The mean repulsion in the lowest ¹P° level of Ar¹⁴⁺, from bounds on energies

Ar¹⁴⁺ has four electrons around a clamped point nucleus of charge Z = 18. In the continuum, H = Σᵢ(pᵢ²/2 − 18/rᵢ) + Σᵢ<ⱼ 1/rᵢⱼ hartree. The sector ¹P° has spin 0, L = 1 and odd parity, with multiplets at E₁ ≤ E₂ ≤ …. Enclose the mean of A = Σᵢ<ⱼ 1/rᵢⱼ in the exact state at E₁.

Bounds are rounded outwards (lower ones down, upper ones up), with the last percentage rounded down. Widths and that percentage come from the printed numbers.

Let E(s) be the lowest ¹P° level of H + sA. Using the exact state as a trial function for it gives E(s) ≤ E₁ + s⟨A⟩. So an upper bound on E₁ and a lower bound on E(s) confine ⟨A⟩, from below if s > 0 and from above if s < 0. With 320 Gaussians exp(−Σ aᵢⱼ rᵢ·rⱼ) times one component of a vector u, with u linear in the rᵢ, projected on ¹P°, E₁ ≤ −375.84653. That state has ⟨A⟩ = 28.006, which isn't a bound. A separate calculation gives E₁ ≥ −375.849 and E₂ ≥ −359.734.

The free step is s = −1, where the sector begins with 1s²2s2p at −405. It gives ⟨A⟩ ≤ 29.154. For comparison, unscreened orbitals (1s²2s2p) have, in Slater integrals, F⁰(1s,1s) + 2F⁰(1s,2s) − G⁰(1s,2s) + 2F⁰(1s,2p) − G¹(1s,2p)/3 + F⁰(2s,2p) + G¹(2s,2p)/3 = (5/8 + 34/81 − 16/729 + 118/243 − 112/6561 + 83/512 + 15/512)Z ≈ 1.6827Z = 30.289.

Smaller steps need Temple's inequality, and so a lower bound ρ on the second level of H + sA. For s > 0, A ≥ 0 lets ρ stay at −359.734. For s < 0, H + sA = (1 − |s|)H + |s|(H − A), so ρ = −359.734(1 − |s|) − 405|s| will do. We reoptimize the Gaussians for each s, and use the form of the inequality that weights the residual by inverse kinetic energy, in ball arithmetic. The sixth column is the width of E(s)'s enclosure divided by the size of s.
s | ρ | E(s) ≤ | E(s) ≥ | ⟨A⟩ | width per step | seconds
−0.3 | −373.314 | −384.35242 | −384.35687 | ≤ 28.368 | 0.015 | 200
−0.1 | −364.261 | −378.65874 | −378.66277 | ≤ 28.163 | 0.040 | 210
−0.03 | −361.092 | −376.68776 | −376.69176 | ≤ 28.175 | 0.13 | 190
0.03 | −359.734 | −375.00739 | −375.01177 | ≥ 27.825 | 0.15 | 200
0.1 | −359.734 | −373.05751 | −373.06302 | ≥ 27.835 | 0.055 | 200
0.3 | −359.734 | −367.54941 | −367.56171 | ≥ 27.616 | 0.041 | 200

The best steps are 0.1 and −0.1, so 27.835 ≤ ⟨A⟩ ≤ 28.163, a width of 1.2% of 28.006. At s = 0 the same inequality gives E₁ ≥ −375.85069, a width of only 0.0042. The upper bounds at s = 0 and ±0.3 bend as −1.2s², so a step costs about 1.2|s| + 0.0042/|s|. That is least at |s| = 0.059, where the two sides add up to 0.28, against the actual 0.33.

With −375.849 ≤ E₁ ≤ −375.84653, the virial theorem 2E₁ = ⟨A⟩ − 18⟨Σ1/rᵢ⟩ puts ⟨Σ1/rᵢ⟩ in [43.307, 43.326], against 45.00 without repulsion. By Jensen's inequality the mean distance between two electrons is at least 6/28.163 ≥ 0.213, and the trial state's is 0.329. The unscreened 30.289 is at least 7.5% too high.